Bounds on the spread of a 13σ hole in GaAs

GaAs has a bond of 2.19 Å, with z pointing from Ga to As. Ĥ is the Coulomb Hamiltonian of 8 electrons (56 more are frozen) in 8 orbitals: 13σ² 14σ² 7π⁴ of Hartree–Fock (RHF) in cc-pVTZ, and the 4 virtual combinations closest to the STO-3G space. Its rounded integrals define a finite-basis problem, not the continuum one. Energies are in eV, with totals counted from E(RHF) = −4157.444 Eh. The Fock levels are 13σ −19.87 (75% on As), 14σ −11.68 (67% on Ga), 7π −7.75 (75% on As), 15σ −0.88 (55% on Ga), 8π 3.41 (76% on Ga) and 16σ 10.72 (54% on Ga). Percentages are uncertified weights of orbitals on atoms and, below, of vectors in excitations i → a of the RHF determinant (only the largest are listed).

ψ is the lowest of 492 ¹A₁ states (in C₂v). An electron is suddenly removed from 13σ. Bound the probability F(t) that the ion is left less than t above ψ, from k Lanczos steps on the normalized hole state. Their diagonal and off-diagonal elements a_k and b_k are fixed by its first 2k energy moments (ψ comes from an untimed, verified diagonalization). Bounds are rounded outwards. Widths are taken from the printed bounds; other table entries, intermediate steps and diagnostics use unrounded values.

The 13σ spin orbital has occupation 0.9936, and its hole spreads over 616 ²A₁ states with mean a₁ = 20.158, against Koopmans' 19.87. The variance, b₁² = 4.016², is 22% 14σ 7π → 8π, 21% 13σ 14σ → 15σ and 20% 13σ 7π → 8π. By Cantelli, F(12) ≤ 4.016²/(4.016² + 8.158²) ≈ 0.196 and F(36) ≥ 15.842²/(4.016² + 15.842²) ≈ 0.939.

With a₂ = 27.190 and b₂ = 8.977, the orthonormal polynomials at t = 24 are p₁ = 3.842/4.016 = 0.9567 and p₂ = (−3.190×0.9567 − 4.016)/8.977 = −0.7873. So a line at 24 can hold at most 1/(1 + 0.9567² + 0.7873²) ≈ 0.395. It does so when the Lanczos matrix is extended to 3×3 with the diagonal element 24 − 8.977×0.9567/(−0.7873) ≈ 34.9, which gives the rounded weights 0.5939 at 17.2, 0.3944 at 24 and 0.0117 at 41.1. By the Chebyshev–Markov–Stieltjes inequalities, its weight below t, without and with that line, encloses the true one: F(24) is in [0.593, 0.989]. No gap is needed.

The chain goes on with (a, b) = (34.0, 12.7), (42.1, 15.9), …, and 32 steps take 6 ms. The table bounds F(t), and its last row the most that any cell of a fine partition of the energy axis can hold:
t | k = 1 | k = 2 | k = 4 | k = 8 | k = 16 | k = 32
12 | [0, 0.196] | [0, 0.072] | [0, 0.020] | [0, 0.004] | [0, 0.001] | [0, 0.001]
16 | [0, 0.483] | [0, 0.360] | [0, 0.333] | [0.008, 0.286] | [0.109, 0.216] | [0.138, 0.185]
18 | [0, 0.777] | [0, 0.770] | [0.033, 0.670] | [0.106, 0.532] | [0.172, 0.354] | [0.212, 0.243]
20 | [0, 0.999] | [0.089, 0.942] | [0.214, 0.867] | [0.233, 0.847] | [0.296, 0.809] | [0.493, 0.736]
22 | [0.173, 1] | [0.389, 0.972] | [0.421, 0.961] | [0.542, 0.927] | [0.675, 0.884] | [0.740, 0.850]
24 | [0.477, 1] | [0.593, 0.989] | [0.646, 0.979] | [0.737, 0.956] | [0.796, 0.926] | [0.827, 0.905]
28 | [0.792, 1] | [0.795, 1] | [0.870, 0.993] | [0.885, 0.988] | [0.909, 0.980] | [0.926, 0.970]
36 | [0.939, 1] | [0.964, 1] | [0.972, 1] | [0.981, 0.999] | [0.985, 0.998] | [0.988, 0.996]
any one line | ≤ 1 | ≤ 0.91 | ≤ 0.67 | ≤ 0.62 | ≤ 0.54 | ≤ 0.46

Diagonalization (uncertified) finds the main lines 0.12 at 15.16 (31% 14σ² → 15σ), 0.18 at 19.09 (27% 14σ² 7π → 15σ 8π), 0.27 at 19.63 (26% 14σ 7π² → 8π²) and 0.071 at 21.10 (21% 14σ 7π → 8π). The widest interval left, at t = 20, is 0.37 eV from the line at 19.63. At k = 32, the moments prove that no state of the ion holds half of the 13σ hole, so the orbital picture fails for it.

For each hole, the same bounds on F at a window's two ends bound the weight in it:
hole | occupation | a₁ | b₁ | k | heaviest Ritz line | window | weight in it
13σ | 0.994 | 20.16 | 4.02 | 32 | 0.427 at 19.35 | 17 to 21 | [0.417, 0.626]
14σ | 0.932 | 12.50 | 3.24 | 32 | 0.926 at 11.83 | 10 to 14 | [0.944, 0.945]
7π | 0.964 | 8.27 | 2.71 | 32 | 0.941 at 7.69 | 6 to 10 | [0.941, 0.942]